Partition function of an Ising spin glass on the Frucht graph

Spins σ = ±1 on sites a to l have H = −ΣJσσ′ over 18 bonds.
J = 1: ag, bc, de, dj, fk, ij
J = −1: ab, ah, bh, cd, ci, ef, ej, fg, gk, hl, il, kl
Bound ln Z at kT = 2.

Bounds are rounded outwards (lower ones down, upper ones up), and the gaps between them come from the printed numbers.

As a trial state, keep only the tree ag, bc, ci, dj, ef, fk, gk, hl, ij, il, kl. Correlations multiply along it, with t = tanh(1/2) = 0.4621, so the other bonds' J⟨σσ⟩ are: ab via gklic, −t⁶; ah via gkl, t⁴; bh via cil, t⁴; cd via ij, t³; de via jilkf, −t⁶; ej via fkli, t⁵; fg via k, t². Gibbs–Bogoliubov adds (t² + t³ + 2t⁴ + t⁵ − 2t⁶)/T to 12 ln 2 + 11 ln cosh(1/2), so ln Z ≥ 9.841. Retuning the tree's correlations gives 9.953, with gk moving most, to −0.72.

If a random tree contains each bond with probability ρ, then H is the mean of tree models with couplings J/ρ, and convexity bounds ln Z from above. With the two trees
ag, ah, bc, bh, cd, ci, dj, ef, fg, fk, il
ab, bh, cd, de, ef, ej, fg, gk, hl, ij, kl
equally likely, ln Z ≤ 12 ln 2 + 7 ln cosh(1) + 4 ln cosh(1/2) ≤ 11.835. Over all 6,235 spanning trees, ρ is the effective resistance: it runs from about 0.54 on dj to about 0.73 on ef. The unrounded values give 11.668.

Any n sites can hold Σρ ≤ n − 1, and within that limit the best ρ evens out |J|/ρ. The densest part is the whole graph, with Σ|J| = 18 for eleven tree bonds. So ln Z ≤ 12 ln 2 + 11 ln cosh(9/11) ≤ 11.650, whatever the signs.

Splitting Z by the relative signs of some spins merges them into one, which feels the sum of their fields. Each line bounds one branch's ln Z with its own best ρ, after any constant ΣJσσ′/T among the merged spins.
a = b: field c + g − 2h; −1/2 + 11 ln 2 + ln cosh(1) + 9 ln cosh(5/6) ≤ 10.378
a = −b: field −c + g; 1/2 + 11 ln 2 + 9 ln cosh(7/9) + ln cosh(1/2) ≤ 10.730
a = b = d: field e + g − 2h + j; −1/2 + 10 ln 2 + ln cosh(1) + 7 ln cosh(6/7) + ln cosh(1/2) ≤ 9.293
a = b = −d: field 2c − e + g − 2h − j; −1/2 + 10 ln 2 + 2 ln cosh(1) + 7 ln cosh(13/14) ≤ 9.963
a = −b = d: field −2c + e + g + j; 1/2 + 10 ln 2 + ln cosh(1) + 7 ln cosh(6/7) + ln cosh(1/2) ≤ 10.293
a = −b = −d: field −e + g − j; 1/2 + 10 ln 2 + 5 ln cosh(4/5) + 2 ln cosh(3/4) + 2 ln cosh(1/2) ≤ 9.643
a = b = d = j: field g − 2h + i; 9 ln 2 + ln cosh(1) + 5 ln cosh(4/5) + 2 ln cosh(1/2) ≤ 8.3662
a = b = d = −j: field 2e + g − 2h − i; −1 + 9 ln 2 + 2 ln cosh(1) + 5 ln cosh(9/10) + ln cosh(1/2) ≤ 8.0252
a = b = −d = j: field 2c − 2e + g − 2h + i; −1 + 9 ln 2 + 8 ln cosh(1) ≤ 8.7086
a = b = −d = −j: field 2c + g − 2h − i; 9 ln 2 + 4 ln cosh(1) + 3 ln cosh(5/6) + ln cosh(1/2) ≤ 9.0332
a = −b = d = j: field −2c + g + i; 1 + 9 ln 2 + 2 ln cosh(1) + 4 ln cosh(3/4) + 2 ln cosh(1/2) ≤ 9.3792
a = −b = d = −j: field −2c + 2e + g − i; 9 ln 2 + 3 ln cosh(1) + 4 ln cosh(7/8) + ln cosh(1/2) ≤ 9.0281
a = −b = −d = j: field −2e + g + i; 9 ln 2 + ln cosh(1) + 3 ln cosh(5/6) + 2 ln cosh(3/4) + 2 ln cosh(1/2) ≤ 8.3685
a = −b = −d = −j: field g − i; 1 + 9 ln 2 + 2 ln cosh(3/4) + 3 ln cosh(2/3) + 3 ln cosh(1/2) ≤ 8.7377
The table sums Z over these branches and those of further splits, giving each its own retuned tree for the lower bound. The spins are picked greedily for the upper bound, in an untimed search. Gaps are relative to ln Z − 12 ln 2, which by enumeration is 2.106.
spins merged | ln Z ≥ | ln Z ≤ | gap | time
ab | 10.012 | 11.263 | 59% | 0.1 s
abd | 10.073 | 11.252 | 56% | 0.2 s
abdj | 10.246 | 10.869 | 30% | 0.3 s
abdjc | 10.285 | 10.707 | 20% | 0.5 s
abdjcf | 10.356 | 10.637 | 13% | 0.8 s
abdjcfl | 10.419 | 10.447 | 1.3% | 0.5 s
abdjcflg | 10.424 | 10.425 | 0.047% | 0.2 s

Of three rings of 3 bonds, abh and dej are frustrated; of one ring of 4 bonds, none is frustrated. Enumeration gives the levels −14 (×2), −12 (×14), −10 (×46), −8 (×118), … and ln Z = 10.424. Bethe's choice ρ = 1 gives 10.480, which the bounds already show to be too high. At other temperatures, without branching, ln Z is bounded as follows.
T | tree ≥ | exact | reweighted ≤
8 | 8.40 | 8.46 | 8.55
4 | 8.68 | 8.86 | 9.22
1 | 15.35 | 15.64 | 19.11
1/2 | 28.80 | 28.82 | 36.71